One proton and three neutrons in the 0d5/2 shell with a delta force: bounds on the lowest I = 5, T = 1 level

One proton and three neutrons occupy one j = 5/2 orbit, a finite basis of 12 states, as in the simplest model of ²⁰F on a ¹⁶O core. In MeV,
H = −2 n₀ − 0.54 n₁ − 0.46 n₂ − 0.3 n₃ − 0.19 n₄ − 0.48 n₅,
where n_J counts the pairs of angular momentum J = 0, …, 5 (isospin 1 for even J, 0 for odd). The pair energies are those of an attractive contact force whose spin-triplet strength is 0.5 times its singlet strength, scaled and rounded. Bound E, the lowest of the two levels with total spin I = 5 and isospin T = 1.

Bounds are rounded outwards (lower ones down, upper ones up). Gaps and percentages come from the printed numbers.

⟨H⟩ depends only on the mean n_J ≥ 0, so minimizing it under any conditions that every state obeys bounds E from below. There are 4·3/2 = 6 pairs, so E ≥ 6·(−2) = −12. Written as a sum over pairs, T² fixes Y = n₀ + n₂ + n₄ at T(T + 1)/2 + 3·4·2/8 = 4. Likewise I² fixes X = 2 n₁ + 6 n₂ + 12 n₃ + 20 n₄ + 30 n₅ at I(I + 1) + 4·2·j(j + 1) = 30 + 70 = 100. These sum rules give −5.340, at n₀ = 2, n₄ = 2 and n₅ = 2.

The square of the rank-k multipole operator (k = 2, …, 5) can't be negative. Recoupled into pairs, it is G_k = 4 + 2 Σ R_k(J) n_J ≥ 0, with R_k(J) = −6(−1)^J{5/2 5/2 J; 5/2 5/2 k} (a 6j symbol). The isovector one (k ≥ 1) is G′_k = 12 + 2 (Σ_(J even) − 3 Σ_(J odd)) R_k(J) n_J ≥ 0. The SO(5) quasi-spin Casimir gives n₀ = [(4 − v)(14 − v)/4 + t(t + 1) − 2]/6 at seniority v and reduced isospin t. State counting allows (v, t) = (2, 0) and (4, 1), with n₀ = 2/3 and 0, so n₀ ≤ 2/3.

Of these 10 inequalities the minimum violates three. Each step imposes the violated one that raises the bound most.
1. Imposing n₀ ≤ 2/3 gives E ≥ −3.441, at n₀ = 2/3, n₂ = 40/21, n₄ = 10/7 and n₅ = 2. In its place, G₃ (which was −1.3) would give −4.809 and G₅ (which was −0.087) would give −5.289.
Now all 10 hold. The linear program's multipliers give a certificate, in which no term after the first is negative in this sector. Using Σ n_J = 6,
H = −3613/1050 + (12/25) n₁ + (369/700) n₃ + (997/700) (2/3 − n₀) + (169/350) (Y − 4) + (27/1400) (X − 100) ≥ −3613/1050.
Leaving out one group at a time, the linear program falls to −4.809 without seniority, and can spare the G′_k, the even-rank G_k or the odd-rank G_k.

Trial states in this sector bound E from above. One of greatest G₂, with n_J ≈ 0.56, 0.29, 1.25, 0.17, 2.19, 1.53, gives E ≤ −3.058. The best I = 5, T = 1 vector in 4 determinants (4 ms), with n_J ≈ 0.66, 0.13, 1.16, 0.39, 2.18, 1.48, gives E ≤ −3.158. The best vector's excess of 0.283 MeV over −3.441 comes from the certificate's terms (multiplier times value in the unrounded state), led by (369/700)·0.386 for n₃ (72%), (12/25)·0.131 for n₁ (22%) and (997/700)·0.0114 for (2/3 − n₀) (6%).

For O of the form a†a†a† (T1) or a†a†a (T2), the three-body terms of O†O + OO† ≥ 0 cancel, which leaves 25 matrix conditions on the n_J, of size ≤ 6. Step 1 violates four, above all T2 at rank 5/2 and isospin 1/2. That one implies −8 n₀ + 41 n₁ − n₂ + 12 n₃ + 7 n₄ − 5 n₅ ≥ 0, where step 1 has −7.2, and this cut alone gives −3.385. With all 25, a minimum (uncertified) has n_J ≈ 0.67, 0.18, 1.54, 0.00, 1.80, 1.82.
conditions | E ≥ | gap | time
sum rules | −5.340 | 121% | <1 ms
linear program | −3.441 | 16% | <1 ms
+ T1 | −3.441 | 16% | 10 ms
+ T2 | −3.353 | 11% | 20 ms
Gaps to the upper bound are shares of the 1.81 MeV spread of the pair energies. So −3.353 ≤ E ≤ −3.158 MeV, with the lower bound from the T2 row, whose own certificate isn't printed.

Adding ⟨H⟩ ≤ −3.15 and extremizing each n_J encloses its mean in the true lowest state.
J | linear program | + T1, T2
0 | 0.46 to 0.67 | 0.52 to 0.67
1 | 0.00 to 0.61 | 0.00 to 0.47
2 | 0.69 to 2.20 | 0.84 to 1.77
3 | 0.00 to 0.56 | 0.00 to 0.56
4 | 1.34 to 2.65 | 1.70 to 2.50
5 | 1.39 to 2.00 | 1.41 to 1.82
An average state of this isospin has n₀ = 4/15, so the lowest one has at least 1.9 times as many J = 0 pairs.